Handy–Bessis bounds for the potential 2/r + r⁴ (three dimensions, ℓ = 0)

A particle in three dimensions has H = p² + V(r), with V = 2/r + r⁴ and ħ = 2m = 1. Its angular momentum is ℓ = 0. Bound the lowest level of this sector, E₀.

Bounds, including derived ones, are rounded outwards (lower ones down, upper ones up). Widths come from the printed numbers.

The reduced radial function u obeys −u″ + Uu = Eu, with U = V, and vanishes at the origin like r. The lowest state has no node, so μₜ = ∫rᵗ Gu dr, with G = r, are the moments of a positive measure. For a test function Gh, (H − E)Gh = GR with
  R = −h″ − 2r⁻¹h′ + (r⁴ + 2r⁻¹ − E)h.
At E = E₀, ∫GRu dr = 0. Taking h = rᵗ gives
  μₜ₊₄ − Eμₜ + 2μₜ₋₁ − t(t + 1)μₜ₋₂ = 0
With μ₀ = 1, in terms of E, μ₁, μ₋₁, μ₂ and μ₃,
  μ₄ = E − 2μ₋₁
  μ₅ = −2 + Eμ₁ + 2μ₋₁
  μ₆ = 6 − 2μ₁ + Eμ₂
  μ₇ = 12μ₁ − 2μ₂ + Eμ₃

Their Hankel matrix must be positive, also when weighted by r⁻¹. For instance,
  μ₂μ₄ − μ₃² = Eμ₂ − 2μ₂μ₋₁ − μ₃² ≥ 0
  μ₃μ₅ − μ₄² = −E² − 2μ₃ + 4Eμ₋₁ + Eμ₁μ₃ + 2μ₃μ₋₁ − 4μ₋₁² ≥ 0
Where that fails, some h has R > 0, which the integral above forbids at E₀. At E = 4,
  h = r² − 6r + 10
  h′ = 2r − 6
  h″ = 2
  R = r⁶ − 6r⁵ + 10r⁴ − 4r² + 26r − 58 + 32r⁻¹
R is positive for r > 0, with minimum 0.98 at r ≈ 0.977. As h > 0 too, the local energy E + R/h exceeds E, and E₀ > 4 (Barta).
At E = 7.5,
  h = r⁴ − 7r³ + 16.5r² − 13r
  h′ = 4r³ − 21r² + 33r − 13
  h″ = 12r² − 42r + 33
  R = r⁸ − 7r⁷ + 16.5r⁶ − 13r⁵ − 7.5r⁴ + 54.5r³ − 157.75r² + 214.5r − 125 + 26r⁻¹
R is positive for r > 0, with minimum 0.24 at r ≈ 1.60. Here h changes sign at r ≈ 2.00. Kept only where h < 0, so that hR < 0, the test function is a trial state of energy below E, so E₀ < 7.5.
The table has the best bounds found as more moments are used, each with an exactly checked h. Diagonalization guides the search for E. The interval's width is relative to the first excitation energy in this sector, E₁ − E₀ ≈ 7.97.

moments up to | matrix size | E₀ | width | seconds
r⁴ | 3 | ≥ 2.8 | — | 0.03
r⁶ | 4 | ≥ 4.7 | — | 0.03
r⁸ | 5 | [5.5, 7.2] | 0.21 | 0.04
r¹⁰ | 6 | [6.29, 6.80] | 0.064 | 0.05
r¹² | 7 | [6.32, 6.425] | 0.013 | 0.06
r¹⁴ | 8 | [6.3983, 6.420] | 0.0027 | 0.06
r¹⁶ | 9 | [6.3987, 6.4033] | 5.8×10⁻⁴ | 0.08
r²⁰ | 11 | [6.40230, 6.402475] | 2.2×10⁻⁵ | 0.1
r²⁴ | 13 | [6.4024434, 6.4024491] | 7.2×10⁻⁷ | 0.1
r²⁸ | 15 | [6.40244792, 6.40244811] | 2.4×10⁻⁸ | 0.2

With moments up to r¹⁰: without the matrix weighted by r⁻¹, only E₀ ≥ 0.5 is found. Any positive factor may multiply both the measure and the test function, which changes the recursion. With moments up to r¹⁰, and factors scaled to the diagonalized state's size:

factor | E₀ | width
exp(−0.6r) | [6.13, 6.60] | 0.059
exp(−1.6r) | [6.20, 6.57] | 0.046
exp(−4r) | [5.95, 6.57] | 0.078
exp(−0.3r²) | [6.27, 6.442] | 0.022
exp(−0.7r²) | [6.384, 6.451] | 0.0084
exp(−2r²) | [4.0, 6.86] | 0.36

With the factor exp(−0.7r²),
  R = −h″ + (2.8r − 2r⁻¹)h′ + (r⁴ − 1.96r² + 4.2 + 2r⁻¹ − E)h
  μₜ₊₄ − 1.96μₜ₊₂ + [1.4(2t + 3) − E]μₜ + 2μₜ₋₁ − t(t + 1)μₜ₋₂ = 0
At E = 6.38,
  h = r⁶ − 2r⁵ − 3.7r⁴ + 4r³ − 2r² + 18.94r + 19.42
  h′ = 6r⁵ − 10r⁴ − 14.8r³ + 12r² − 4r + 18.94
  h″ = 30r⁴ − 40r³ − 44.4r² + 24r − 4
  R = r¹⁰ − 2r⁹ − 5.66r⁸ + 7.92r⁷ + 19.872r⁶ − 10.54r⁵ − 56.034r⁴ + 40.3576r³ + 37.0968r² − 40.2572r + 7.5444 + 0.96r⁻¹
R is positive for r > 0, with minimum 0.018 at r ≈ 0.589. Also h > 0, so E₀ > 6.38.
At E = 6.65,
  h = r⁴ + 10r³ − 7r² − 30r − 26
  h′ = 4r³ + 30r² − 14r − 30
  h″ = 12r² + 60r − 14
  R = r⁸ + 10r⁷ − 8.96r⁶ − 49.6r⁵ − 3.53r⁴ + 120.3r³ + 28.91r² − 144.5r + 45.7 + 8r⁻¹
R is positive for r > 0, with minimum 1.9 at r ≈ 0.732. Here h changes sign at r ≈ 2.17, so E₀ < 6.65.

moments up to | E₀ with this factor | width | seconds
r⁴ | ≥ 5.0 | — | 0.02
r⁶ | [5.6, 7.2] | 0.20 | 0.02
r⁸ | [6.19, 6.58] | 0.049 | 0.03
r¹⁰ | [6.384, 6.451] | 0.0084 | 0.04
r¹² | [6.393, 6.4041] | 0.0014 | 0.05
r¹⁴ | [6.40226, 6.4038] | 1.9×10⁻⁴ | 0.06
r¹⁶ | [6.40226, 6.402486] | 2.8×10⁻⁵ | 0.07
r²⁰ | [6.4024461, 6.4024499] | 4.8×10⁻⁷ | 0.1
r²⁴ | [6.40244803, 6.40244813] | 1.3×10⁻⁸ | 0.2

Together, these bounds put E₀ in [6.40244803, 6.40244811]. E₀ is concave in the coefficient of r⁴ in V, with slope ⟨r⁴⟩. The same method gives E₀ ≥ 6.2227757 at 0.9 and E₀ ≥ 6.5697709 at 1.1. The chords to E₀ ≤ 6.40244811 at 1 put ⟨r⁴⟩ in [1.67, 1.80], and diagonalization gives 1.73.

Let E* be the lowest level for ℓ = 1. With test functions r² exp(−0.7r²) h,
  R = −h″ + (2.8r − 4r⁻¹)h′ + (r⁴ − 1.96r² + 7 + 2r⁻¹ − E)h
  μₜ₊₄ − 1.96μₜ₊₂ + [1.4(2t + 5) − E]μₜ + 2μₜ₋₁ − t(t + 3)μₜ₋₂ = 0
  μ₄ = −7 + E − 2μ₋₁ + 1.96μ₂
  μ₅ = −2 − 9.8μ₁ + Eμ₁ + 4μ₋₁ + 1.96μ₃
  μ₆ = (−2325 + 1225E − 1250μ₁ − 2450μ₋₁ − 5474μ₂ + 625Eμ₂)/625
At E = 8.97,
  h = r⁴ − 5r³ + 7r² − 3.36r + 4.8
  h′ = 4r³ − 15r² + 14r − 3.36
  h″ = 12r² − 30r + 14
  R = r⁸ − 5r⁷ + 5.04r⁶ + 6.44r⁵ + 0.31r⁴ − 23.5644r³ − 21.998r² + 101.2112r − 86.176 + 23.04r⁻¹
R is positive for r > 0, with minimum 0.025 at r ≈ 1.42. Also h > 0, so E* > 8.97.
At E = 9.5,
  h = r² − 1.9r − 0.7
  h′ = 2r − 1.9
  h″ = 2
  R = r⁶ − 1.9r⁵ − 2.66r⁴ + 3.724r³ + 4.472r² + 1.43r − 12.05 + 6.2r⁻¹
R is positive for r > 0, with minimum 0.12 at r ≈ 0.869. Here h changes sign at r ≈ 2.22, so E* < 9.5.
Moments up to r²⁴ put E* in [9.07298283, 9.07298292], and E* − E₀ in [2.67053472, 2.67053489].